The hyperfine ground state of an organic triplet with 11 nuclei

A spin 1, S₁, has H = Σ A S₁·I (model values, MHz) with 2 × ¹H (I = 1/2, A = 24), 4 × ¹H (I = 1/2, A = 6), 1 × ¹H (I = 1/2, A = −30) and 4 × ¹H (I = 1/2, A = −60). Bound the lowest energy E₀.

Bounds are rounded outwards (lower ones down, upper ones up), term by term in the sums for δ. Errors come from the printed bounds.

E₀ is at least the sum of the minima of H's parts, and for spins a ≤ b a dot product lies between −a(b+1) and ab. Nucleus by nucleus, E₀ ≥ −2×24×(1/2)×(1 + 1) − 4×6×(1/2)×(1 + 1) − 30×1×(1/2) − 4×60×1×(1/2) = −207.

Call the groups' total spins S₂ to S₅. A star of bonds has no sign problem, so by Perron–Frobenius the ground state has each at its largest size, K = 2×1/2 = 1 for S₂, 4×1/2 = 2 for S₃, 1/2 for S₄ and 4×1/2 = 2 for S₅. Lieb–Mattis gives its total spin, S = |1 + 2 − 1/2 − 2 − 1| = 1/2. The collinear state gives E₀ ≤ −1×(24×1 + 6×2 + 30×1/2 + 60×2) = −171, and group by group E₀ ≥ −24×1×(1 + 1) − 6×1×(2 + 1) − 30×1×(1/2) − 60×1×2 = −201.

Slice the couplings into nested layers, each with one coupling to a sum of spins S(…):
  18 S₁·S₂ ≥ −18×1×(1 + 1) = −36
  6 S₁·S(2,3) ≥ −6×1×(3 + 1) = −24
  −30 S₁·S₄ ≥ −30×1×(1/2) = −15
  −60 S₁·S₅ ≥ −60×1×2 = −120
So E₀ ≥ −195.

The negative couplings give at least −135, and the positive ones can be treated better. Split S₁ into 2 spins 1/2, and minimize each alone. For spin 1/2 and A > 0 the ground state has every group up and the central spin down, mixed with single flip-flops. Its energy is −ΣAK/2 − δ, where the secular equation reads δ = Σ A²K/(2ΣAK + 2δ − A). Here 2ΣAK = 72 and A²K = 24²×1 = 576, 6²×2 = 72. The right side falls with δ, so upper and lower bounds alternate, starting from half the largest A:
  δ ≤ 12 gives δ ≥ 576/72 + 72/90 ≥ 8 + 0.8 = 8.8
  δ ≥ 8.8 gives δ ≤ 576/65.6 + 72/83.6 ≤ 8.781 + 0.862 = 9.643
  δ ≤ 9.643 gives δ ≥ 576/67.286 + 72/85.286 ≥ 8.5604 + 0.8442 = 9.4046
  δ ≥ 9.4046 gives δ ≤ 576/66.8092 + 72/84.8092 ≤ 8.6216 + 0.849 = 9.4706
So E₀ ≥ −135 − 2×(72/4 + 9.4706) = −189.9412.

From above, couple spins of sizes a and b to c (a ⊗ b → c), step by step. In a coupled state Sᵢ acts as gᵢS(X) (projection theorem), with g = 1 at first. Joining X to Y adds the energy G times the product S(X)·S(Y), where G = Σ A gᵢgⱼ over the bonds between them:
  Align S(1,4,5) to 7/2: g = 1/7 for spin 1/2, 2/7 for spin 1 and 4/7 for spin 2, inner bonds −30×0.5 − 60×2 = −135.
  Align S(2,3) to 3: g = 1/3 for spin 1 and 2/3 for spin 2.
  S(1,4,5) with S(2,3), 7/2 ⊗ 3 → 1/2: product (0.75 − 15.75 − 12)/2 = −13.5, G = 24×(2/7)×(1/3) + 6×(2/7)×(2/3) = 24/7, energy −324/7.
So E₀ ≤ −135 − 324/7 = −1269/7, with S = 1/2.

Diagonalizing 71 states certifies −182.50 ≤ E₀ ≤ −182.49 MHz. Measured from the upper end, and relative to the 11.49 that it gains below the collinear state, the errors are 213% for nuclei, 161% for groups, 109% for layers, 65% for δ and 10% for the coupled state. At total Sᶻ = 1/2, ⟨Sᶻ⟩ ≈ 0.395 for S₁, −0.329 for S₂, −0.666 for S₃, 0.233 for S₄ and 0.866 for S₅, which add up to it apart from rounding.